Moment hierarchy for a Kitaev–Heisenberg–Γ-type model on the honeycomb lattice, K = (−1, −1, −1, −1), J = −0.1, Γ = 0.5

Spins 1/2 with Pauli matrices σ = (X, Y, Z) sit on the infinite honeycomb lattice. Its 2D cell has six sites (A1, A2, B1, B2, C1, C2), and A2(1,0) is A2 shifted by (1,0) cells. Each cell's nine bonds form four symmetry classes:
class 1, K₁ = −1: x-bond A1–A2(1,0); y-bond A1–A2 (making chains)
class 2, K₂ = −1: x-bonds B1–C1(1,0), B2–C2(−1,0); y-bonds B1–C1, B2–C2 (making chains)
class 3, K₃ = −1: z-bonds A1–B1, A2–B2(0,1) (making dimers)
class 4, K₄ = −1: z-bond C1–C2 (making dimers)
H = Σ K σᵞᵢσᵞⱼ + J Σ σᵢ·σⱼ + Γ Σ (σᵅᵢσᵝⱼ + σᵝᵢσᵅⱼ) counts each bond once, with J = −0.1 and Γ = 0.5. Here γ is the bond's own axis, and α and β are the other two. Bound the ground-state energy per site, e.

Bounds and proved ranges are rounded outwards (lower ends down, upper ends up). Gaps and percentages come from the printed numbers.

Let k₁, k₂, k₃, k₄ be the means of ⟨σᵞσᵞ⟩ over each class, c₁, c₂, c₃, c₄ those of ⟨σ·σ⟩ over each class and g₁, g₂, g₃, g₄ those of ⟨σᵅσᵝ + σᵝσᵅ⟩ over each class. Then e = −(1/3)k₁ − (2/3)k₂ − (1/3)k₃ − (1/6)k₄ − (1/30)c₁ − (1/15)c₂ − (1/30)c₃ − (1/60)c₄ + (1/6)g₁ + (1/3)g₂ + (1/6)g₃ + (1/12)g₄. A symmetry that permutes the bonds' axes permutes X, Y and Z with them, by a rotation that includes time reversal if the permutation is odd. One bond is diagonal in Bell states, with levels 1.3, 0.9, −2.1, −0.1. Term by term, e ≥ −(3/2) × 2.1 = −3.1500.

Any state bounds e from above. These repeat a unit along the given cell vectors, perhaps with commuting or disjoint gates on top, so that interval arithmetic can evaluate them on the infinite lattice.
optimized unit | repeated by | e ≤
24 unentangled spins | (4,0) (1,−1) | −0.9856
24 spins with 36 commuting gates exp(−iθSᶻSᶻ), one a bond, in local axes | (4,0) (1,−1) | −1.3708
one 16-site and one 2-site cluster | (3,0) (1,−1) | −1.3559
one 14-site and one 10-site cluster joined by five 4-site gates | (4,0) (1,−1) | −1.4366

The matrix ⟨P†Q⟩ over any list of operators is positive semidefinite in every state. A ground state averaged over symmetries keeps its energy, so entries can be equated under translations and 4 point operations, and many vanish or coincide by spin symmetries and time reversal. Optimizing over the remaining entries, or moments, is a semidefinite program, whose dual certificate is verified in interval arithmetic. Lists are centred on A1, B1 and C1, with 1 included, and reach is the sum of an operator's sites' distances from the centre, in bonds. For example, with A1, A2(1,0), A2, B1 as sites 0 to 3, the matrix's real part includes
P \ Q | X₀ | X₁ | X₂ | iZ₀Y₃ | iZ₀Z₁
X₀ | 1 | k₁ | ⟨X₀X₂⟩ | ⟨Y₀Y₃⟩ | (1/2)g₁
X₁ | k₁ | 1 | ⟨X₁X₂⟩ | 0 | (1/2)g₁
X₂ | ⟨X₀X₂⟩ | ⟨X₁X₂⟩ | 1 | 0 | 0
iZ₀Y₃ | ⟨Y₀Y₃⟩ | 0 | 0 | 1 | ⟨Z₁Y₃⟩
iZ₀Z₁ | (1/2)g₁ | (1/2)g₁ | 0 | ⟨Z₁Y₃⟩ | 1

rung | operators added (how many at each centre) | moments | e ≥ | relative gap to −1.4366 | seconds
1 | X, Y, Z to reach 1 (12+12+12); H's own bond strings to reach 1 (15+15+15) | 69 | −1.8193 | 27% | <0.1
2 | X, Y, Z to reach 2 (30+30+30); H's own bond strings to reach 3 (45+45+45) | 871 | −1.7842 | 24% | 0.4
3 | other Pauli strings on bonds to reach 1 (12+12+12) | 1231 | −1.6730 | 16% | 0.8
4 | X, Y, Z to reach 8 (327+327+327); other Pauli strings on bonds to reach 5 (84+84+84) | 6562 | −1.6136 | 12% | 96
Three-spin products live on connected triples.

Starting from rung 3's −1.6730, each group of operators is either dropped or extended by one shell, and the extensions' gains were used to choose rung 4:
operators | e ≥ if dropped | next reach (how many) | moments | e ≥ if extended
X, Y, Z | −1.8011 | 3 (57+57+57) | 1471 | −1.6370
H's own bond strings | −1.7755 | 5 (105+105+105) | 3024 | −1.6681
other Pauli strings on bonds | −1.7842 | 3 (36+36+36) | 2277 | −1.6487
three-spin products | absent | 2 (81+81+81) | 2238 | −1.6573
Dropping X, Y, Z costs most, 0.1281 or 54% of that rung's gap. Of the extensions that were run, that of X, Y, Z gains most, 0.036 or 15% of that rung's gap.

Rung 4 raises the −3.1500 found by hand to −1.6136, with a separate certificate that isn't printed. So −1.6136 ≤ e ≤ −1.4366, which is 0.4510 to 0.6280 below the unentangled state's −0.9856. Diagonalizing 12 sites with periods (2,0) (1,−1) gives an uncertified −1.4438. Minimizing and maximizing a mean under rung 3 and e ≤ −1.4366 bounds it too.
symmetry-averaged mean | rung 4, uncertified | best trial state | proved range
k₁ | 0.528 | 0.480 | −0.066 to 0.697
k₂ | 0.523 | 0.468 | 0.136 to 0.684
k₃ | 0.529 | 0.493 | not run
k₄ | 0.511 | 0.418 | not run
c₁ | 0.523 | 0.420 | not run
c₂ | 0.535 | 0.475 | not run
c₃ | 0.586 | 0.674 | not run
c₄ | 0.534 | 0.460 | not run
g₁ | −0.996 | −0.888 | not run
g₂ | −0.993 | −0.812 | not run
g₃ | −0.988 | −0.884 | not run
g₄ | −1.007 | −1.066 | −1.890 to 1.412

At other values of Γ, rung 3 and a state with commuting gates, its repeating unit and angles chosen afresh for each row, give these bounds, beside some of the rung's uncertified means:
Γ | e ≥ | e ≤ | relative gap | g₁ | g₂ | g₃ | g₄
−0.1 | −1.0980 | −0.9236 | 19% | 0.96 | 0.99 | 0.97 | 1.02
0.1 | −1.0848 | −0.8826 | 23% | −0.94 | −0.89 | −0.92 | −0.89
0.3 | −1.3711 | −1.0396 | 32% | −1.00 | −0.97 | −0.99 | −1.02
0.7 | −1.9825 | −1.6229 | 22% | −1.05 | −1.04 | −1.03 | −1.07
0.9 | −2.2963 | −1.8687 | 23% | −1.06 | −1.05 | −1.04 | −1.07
1.3 | −2.9309 | −2.3849 | 23% | −1.07 | −1.06 | −1.05 | −1.08